Bosons with attraction between neighbours on the face-centred cubic lattice at filling 1

Each site of the infinite face-centred cubic lattice holds any number of bosons, n = b†b. A site has 12 neighbours.
H = −Σ_⟨ij⟩ K_ij − ¼ Σ_⟨ij⟩ n_i n_j + Σ u_i, with K_ij = b_i†b_j + h.c. and u = 4n(n − 1).
Bound e, the lowest energy per site at mean density ⟨n⟩ = 1.

Bounds are rounded outwards (lower ones down, upper ones up). Gaps come from the printed numbers.

Anderson's bound writes H as a sum of overlapping cluster Hamiltonians h, each at least its lowest level. A chemical potential handles the density: replacing u by v = u + 8n shifts e by 8. Each h conserves N = Σ n, so small N can be diagonalized (levels at or near the minimum are rounded down, to certified floors). For the tail of large N, h is bounded by a sum of one-site floors, since ±K_ij ≤ n_i + n_j, and 2n_i n_j ≤ n_i² + n_j².
A bond has h = −K₁₂ − ¼n₁n₂ + (1/12)(v₁ + v₂). On |1, 1⟩, |2, 0⟩ (symmetrized) it is [13/12, −2; −2, 2]. For N = 0…5 the lowest levels are 0, −0.333, −0.5102, −0.5, −0.297, 0.103. For whole n the floor is (5/24)n² − (2/3)n ≥ 0.6n − 1.925 on each end, so h ≥ 0.6N − 3.85, which is at least −0.25 from N = 6 on. So e ≥ −8 + 6 × (−0.5102) ≥ −11.062.

Trial states bound e from above. The best Gutzwiller product of one-site states that was found has probabilities P(0), P(1), … ≈ 0.289, 0.466, 0.205, 0.037, 0.003, <0.001, … with |⟨b⟩| = 0.98. From its unrounded amplitudes, on-site energy 2.6949, neighbours' interaction −1.5 and hopping −11.4775 give e ≤ −10.282. Products of clusters of 2 sites, holding 1/12 of the bonds, give −10.283. Those of 3 sites, holding 1/6 of the bonds, give −10.284. Those of 4 sites, holding 1/4 of the bonds, give −10.285.

In the table, a cluster's bonds first have equal weights within a class, each with its share of its ends. Then each u, n, K_ij and n_i n_j gets its own weight. The chemical potential is optimized for every entry. Sectors up to the listed N are certified one by one, on symmetric states, which hold the lowest level by Perron–Frobenius. A 4-clique is four mutually bonded sites, and also counts as two triangles on one bond. Gaps from the reweighted bounds to −10.285 are relative to T = 11.5, the size of the hopping energy in the cluster product.
clusters | sites | N ≤ | states in the largest sector | e ≥ (equal) | e ≥ (reweighted) | gap | seconds
bonds | 2 | 24 | 13 | −11.062 | −11.062 | 6.8% | 0.04
triangles | 3 | 10 | 14 | −10.783 | −10.783 | 4.3% | 0.03
4-cliques | 4 | 12 | 34 | −10.651 | −10.651 | 3.2% | 0.04
two triangles on one bond | 4, 4, 4 | 12 | 140 | −10.653 | −10.651 | 3.2% | 0.4

At the optimum the 4-site cluster has N = 4, and P(n) ≈ 0.249, 0.523, 0.207, 0.021, <0.001, …, against 0.289, 0.466, 0.205, 0.037, 0.003, <0.001, … in the cluster product. Thus −10.651 ≤ e ≤ −10.285.

With the hopping scaled by s, using reweighted 4-cliques:
s | e ≥ | Gutzwiller e ≤ | its largest |⟨b⟩|
1/4 | −2.532 | −2.259 | 0.83
1/2 | −5.002 | −4.705 | 0.94
3/4 | −7.780 | −7.443 | 0.97
5/4 | −13.566 | −13.172 | 0.98
3/2 | −16.506 | −16.090 | 0.99
2 | −22.424 | −21.976 | 0.99
As e is concave in s, the true hopping energy at s = 1 is at least (−22.424 + 10.285)/1 = −12.139 and at most (−10.285 + 5.002)/0.5 = −10.566.